Casimir bounds for a Heisenberg magnet on an open chain of six sites

Site i has spin sᵢ and spin vector Sᵢ (ħ = 1). Enclose the lowest eigenvalue E₀ of
  (a) H = S₁·S₂ + 3S₂·S₃ + S₃·S₄ + 3S₄·S₅ + S₅·S₆, with all spins 1/2
  (b) H = S₁·S₂ + S₂·S₃ + S₃·S₄ + S₄·S₅ + S₅·S₆, with all spins 1/2
  (c) H = 5S₁·S₂ + S₂·S₃ + 3S₃·S₄ + S₄·S₅ + 5S₅·S₆, with spin 1 on sites 1, 3, 4 and 6; 1/2 on sites 2 and 5
  (d) H = 3S₁·S₂ + 2S₂·S₃ + 3S₃·S₄ + 2S₄·S₅ + 3S₅·S₆, with spin 3/2 on sites 1 and 6; 1 on sites 2 and 5; 2 on sites 3 and 4

Bounds are rounded outwards (lower ones down, upper ones up). Percentages come from the rounded numbers as printed.

(a) Giving each term its own lowest eigenvalue, E₀ ≥ −27/4. Larger blocks can do better, and the addition of angular momenta solves some of them.

If the spins of two groups of sites add up to p ≥ q, the scalar product of their spin vectors is at least −q(p + 1). Allowing stars (a site with some of its neighbours), write H as the sum of the left sides in
  2S₂·S₃ ≥ −2·(1/2)·(3/2) = −3/2
  S₄·S₅ ≥ −(1/2)·(3/2) = −3/4
  S₂·(S₁ + S₃) ≥ −(1/2)·2 = −1
  S₄·(S₃ + S₅) ≥ −1
  S₅·(S₄ + S₆) ≥ −1
The shared terms add up: 2 + 1 = 3 for S₂·S₃; 1 + 1 + 1 = 3 for S₄·S₅. So E₀ ≥ −21/4 = −5.25.

For an upper bound, take 5a + 2b − c, where a = (1,6)(2,3)(4,5), b = (1,2)(3,4)(5,6), c = (1,3)(2,5)(4,6) are products of singlets (↑↓ − ↓↑)/√2. Between two of them, Sᵢ·Sⱼ is −3/4 or 3/4 times the overlap if their bonds link i to j in an odd or even number of steps, and otherwise 0. So
  ⟨a|H|a⟩ = (3/4)(−3 − 3) = −9/2
  ⟨a|b⟩ = 1/4, ⟨a|H|b⟩ = (3/16)(−1 − 3 − 1 − 3 − 1) = −27/16
  ⟨a|c⟩ = 1/4, ⟨a|H|c⟩ = (3/16)(1 − 3 − 1 − 3 + 1) = −15/16
  ⟨b|H|b⟩ = (3/4)(−1 − 1 − 1) = −9/4
  ⟨b|c⟩ = 1/4, ⟨b|H|c⟩ = (3/16)(−1 + 3 − 1 + 3 − 1) = 9/16
  ⟨c|H|c⟩ = (3/4)(0) = 0
and ⟨H⟩ = [25·(−9/2) + 20·(−27/16) − 10·(−15/16) + 4·(−9/4) − 4·(9/16)]/[25 + 20·(1/4) − 10·(1/4) + 4 − 4·(1/4) + 1] = −395/84 ≤ −4.7023.

Hence −5.25 ≤ E₀ ≤ −4.7023, a gap of 12% of the trial energy's depth below the spectrum's mean (at 0). Numerically (uncertified) E₀ ≈ −4.7211, so the lower bound has 97% of the slack.

(b) Term by term, E₀ ≥ −15/4.

Allowing stars, write H as the sum of the left sides in
  S₃·S₄ ≥ −3/4
  S₂·(S₁ + S₃) ≥ −1
  S₅·(S₄ + S₆) ≥ −1
So E₀ ≥ −11/4 = −2.75.

For an upper bound, take 4a + 2b − c, where a = (1,2)(3,4)(5,6), b = (1,6)(2,3)(4,5), c = (1,3)(2,5)(4,6). So
  ⟨a|H|a⟩ = (3/4)(−1 − 1 − 1) = −9/4
  ⟨a|b⟩ = 1/4, ⟨a|H|b⟩ = (3/16)(−1 − 1 − 1 − 1 − 1) = −15/16
  ⟨a|c⟩ = 1/4, ⟨a|H|c⟩ = (3/16)(−1 + 1 − 1 + 1 − 1) = −3/16
  ⟨b|H|b⟩ = (3/4)(−1 − 1) = −3/2
  ⟨b|c⟩ = 1/4, ⟨b|H|c⟩ = (3/16)(1 − 1 − 1 − 1 + 1) = −3/16
  ⟨c|H|c⟩ = (3/4)(0) = 0
and ⟨H⟩ = [16·(−9/4) + 16·(−15/16) − 8·(−3/16) + 4·(−3/2) − 4·(−3/16)]/[16 + 16·(1/4) − 8·(1/4) + 4 − 4·(1/4) + 1] = −219/88 ≤ −2.4886.

Hence −2.75 ≤ E₀ ≤ −2.4886, a gap of 11% of the trial energy's depth below the spectrum's mean (at 0). Numerically E₀ ≈ −2.4936, so the lower bound has 98% of the slack.

(c) Term by term, E₀ ≥ −18.

Allowing stars, write H as the sum of the left sides in
  4S₁·S₂ ≥ −4·(1/2)·2 = −4
  3S₃·S₄ ≥ −3·1·2 = −6
  4S₅·S₆ ≥ −4
  S₂·(S₁ + S₃) ≥ −(1/2)·3 = −3/2
  S₅·(S₄ + S₆) ≥ −3/2
Here 4 + 1 = 5 for S₁·S₂, S₅·S₆. So E₀ ≥ −17.

For an upper bound, take the state with
  S₁ and S₂ coupled to spin 1/2 up, with scalar product −1 and ⟨S₁ᶻ⟩ = 2/3, ⟨S₂ᶻ⟩ = −1/6
  S₅ and S₆ coupled to spin 1/2 up, with scalar product −1 and ⟨S₅ᶻ⟩ = −1/6, ⟨S₆ᶻ⟩ = 2/3
  the singlet S₃·S₄ = −2
The moments follow from a rule: if spins p and q are coupled to total spin S with Sᶻ = S, the first has the mean z component [S(S+1) + p(p+1) − q(q+1)]/(2S + 2). A bond between separate factors of the state gives ⟨Sᵢᶻ⟩⟨Sⱼᶻ⟩. This gives ⟨H⟩ = 5·(−1) + 3·(−2) + 5·(−1) = −16.

Hence −17 ≤ E₀ ≤ −16, a gap of 6.3% of the trial energy's depth below the spectrum's mean (at 0). Numerically E₀ ≈ −16.1612, so the lower bound has 84% of the slack.

(d) Term by term, E₀ ≥ −45.

Allowing stars, write H as the sum of the left sides in
  S₁·S₂ ≥ −1·(5/2) = −5/2
  3S₃·S₄ ≥ −3·2·3 = −18
  S₅·S₆ ≥ −5/2
  2S₂·(S₁ + S₃) ≥ −2·1·(9/2) = −9
  2S₅·(S₄ + S₆) ≥ −9
Here 1 + 2 = 3 for S₁·S₂, S₅·S₆. So E₀ ≥ −41.

For an upper bound, take the state with
  S₁ + S₃ + S₅ (spin 9/2) and S₂ + S₄ + S₆ (spin 9/2) coupled to spin 0, with scalar product −99/4
In a group of sites at its largest spin p, Sᵢ acts as sᵢ/p times the group's spin, and an inner bond gives sᵢsⱼ. This gives ⟨H⟩ = 3·(−11/6) + 2·(−22/9) + 3·(−44/9) + 2·(−22/9) + 3·(−11/6) = −319/9 ≤ −35.4444.

Hence −41 ≤ E₀ ≤ −35.4444, a gap of 16% of the trial energy's depth below the spectrum's mean (at 0). Numerically E₀ ≈ −38.0022, so the lower bound has 54% of the slack.